Casimir bounds for Mn₁₀ as a 10-site fragment of the square lattice

Sites 1, 3, 4, 6, 8, 9, 10 are Mn³⁺ (s = 2); sites 2, 5, 7 are Mn⁴⁺ (s = 3/2). H = Σ J Sᵢ·Sⱼ over 12 bonds (model values, cm⁻¹):
J = 30 on 1–2, 1–5, 2–3, 2–6, 4–5, 4–7, 5–6, 5–8, 7–8, 7–10
J = 6 on 6–9, 8–9
Bound E₀, the lowest of its 5,000,000 energies, by splitting H into solvable pieces.

Bounds are rounded outwards (lower ones down, upper ones up). Gaps, the slack and its shares come from the printed numbers.

If H is a sum of pieces, E₀ is at least the sum of their lowest eigenvalues. S(A) sums the spins on the sites A, so S(A)² = Σ s(s+1) + 2Σ Sᵢ·Sⱼ. Two such spins of sizes a and b, coupled to c (written a ⊗ b → c), have S(A)·S(B) = [c(c+1) − a(a+1) − b(b+1)]/2. Images are under (1 4)(2 7)(3 10)(6 8).

Minimizing each bond, E₀ ≥ −10×30×(3/2)×(2 + 1) − 2×6×2×(2 + 1) = −1422. That would need S₅·S(1,4,6,8) = −4×4.5 = −18, below its minimum −13.5.

A star is a site with some of its neighbours. A linear program shares the couplings among stars:
  30 S₅·S(1,4,6,8) ≥ −30×(3/2)×(8 + 1) = −405
  30 S₂·S(1,3,6) ≥ −30×(3/2)×(6 + 1) = −315; likewise S₇·S(4,8,10)
  6 S₉·S(6,8) ≥ −6×2×(4 + 1) = −60
So E₀ ≥ −405 − 2×315 − 60 = −1095. Bicliques such as S(1,6)·S(2,5) gain nothing.

Any state's mean energy bounds E₀ from above. A collinear state with 2, 5, 7, 9 down satisfies every bond and gives −10×90 − 2×24 = −948. In a coupled state Sᵢ acts as gᵢS(A) (projection theorem), with g = 1 at first. Joining A to B adds the energy K times the product S(A)·S(B), where K = Σ J gᵢgⱼ over the bonds between them:
  Align S(1,3,6) to 6: g = 1/3.
  Align S(4,8,10) to 6: g = 1/3.
  Align S(5,9) to 7/2: g = 3/7 for s = 3/2 and 4/7 for s = 2.
  S(4,8,10) with S₇, 6 ⊗ 3/2 → 9/2: product (24.75 − 42 − 3.75)/2 = −10.5, K = 3×30×(1/3) = 30, energy −315; g scales by (42 − 10.5)/24.75 = 14/11 and −3/11.
  S(1,3,6) with S₂, 6 ⊗ 3/2 → 9/2: product (24.75 − 42 − 3.75)/2 = −10.5, K = 3×30×(1/3) = 30, energy −315; g scales by (42 − 10.5)/24.75 = 14/11 and −3/11.
  S(1,2,3,6) with S(4,7,8,10), 9/2 ⊗ 9/2 → 9: product (90 − 24.75 − 24.75)/2 = 20.25, K = 0, energy 0; g scales by 1/2 and 1/2.
  S(1,2,3,4,6,7,8,10) with S(5,9), 9 ⊗ 7/2 → 11/2: product (35.75 − 90 − 15.75)/2 = −35, K = 4×30×(7/33)×(3/7) + 2×6×(7/33)×(4/7) = 136/11, energy −4760/11.
So E₀ ≤ −2×315 − 4760/11 = −11690/11, with S = 11/2.

method | certified E₀ | relative gap to −1078.4
12 bonds | ≥ −1422.0 | 32%
+ 30 stars | ≥ −1095.0 | 1.5%
+ 3 bicliques | ≥ −1095.0 | 1.5%
+ mixtures of S(A)², S(B)², S(A)·S(B) (1 s) | ≥ −1095.0 | 1.5%
SDP, ⟨O†O⟩ ≥ 0 for O linear in the spins (25 moments, <0.1 s) | ≥ −1495.1 | 39%
SDP, O quadratic (560 moments, 0.5 s) | ≥ −1079.5 | 0.10%
collinear | ≤ −948.0 | 12%
coupled | ≤ −1062.7 | 1.5%
matrix-product state (80 multiplets kept, S = 11/2, 2 s) | ≤ −1078.4 | 0

Uncertified ⟨Sᵢ·Sⱼ⟩, averaged over images, in the matrix-product state (coupled state in brackets): −3.46 (−3.50) on 1–2, −3.34 (−3.18) on 1–5, −3.56 (−3.50) on 2–3, −3.40 (−3.50) on 2–6, −3.31 (−3.18) on 5–6, −4.48 (−4.24) on 6–9. The last split's slack, −1078.4 + 1095 = 16.6, divides among its pieces by how far their means in that state (from unrounded correlations) exceed their minima:
piece | mean | minimum | share with images
6 S₉·S(6,8) | −53.8 | −60 | 37%
30 S₅·S(1,4,6,8) | −399.3 | −405 | 34%
30 S₂·S(1,3,6) | −312.66 | −315 | 28%
Rounding makes the shares total 99%.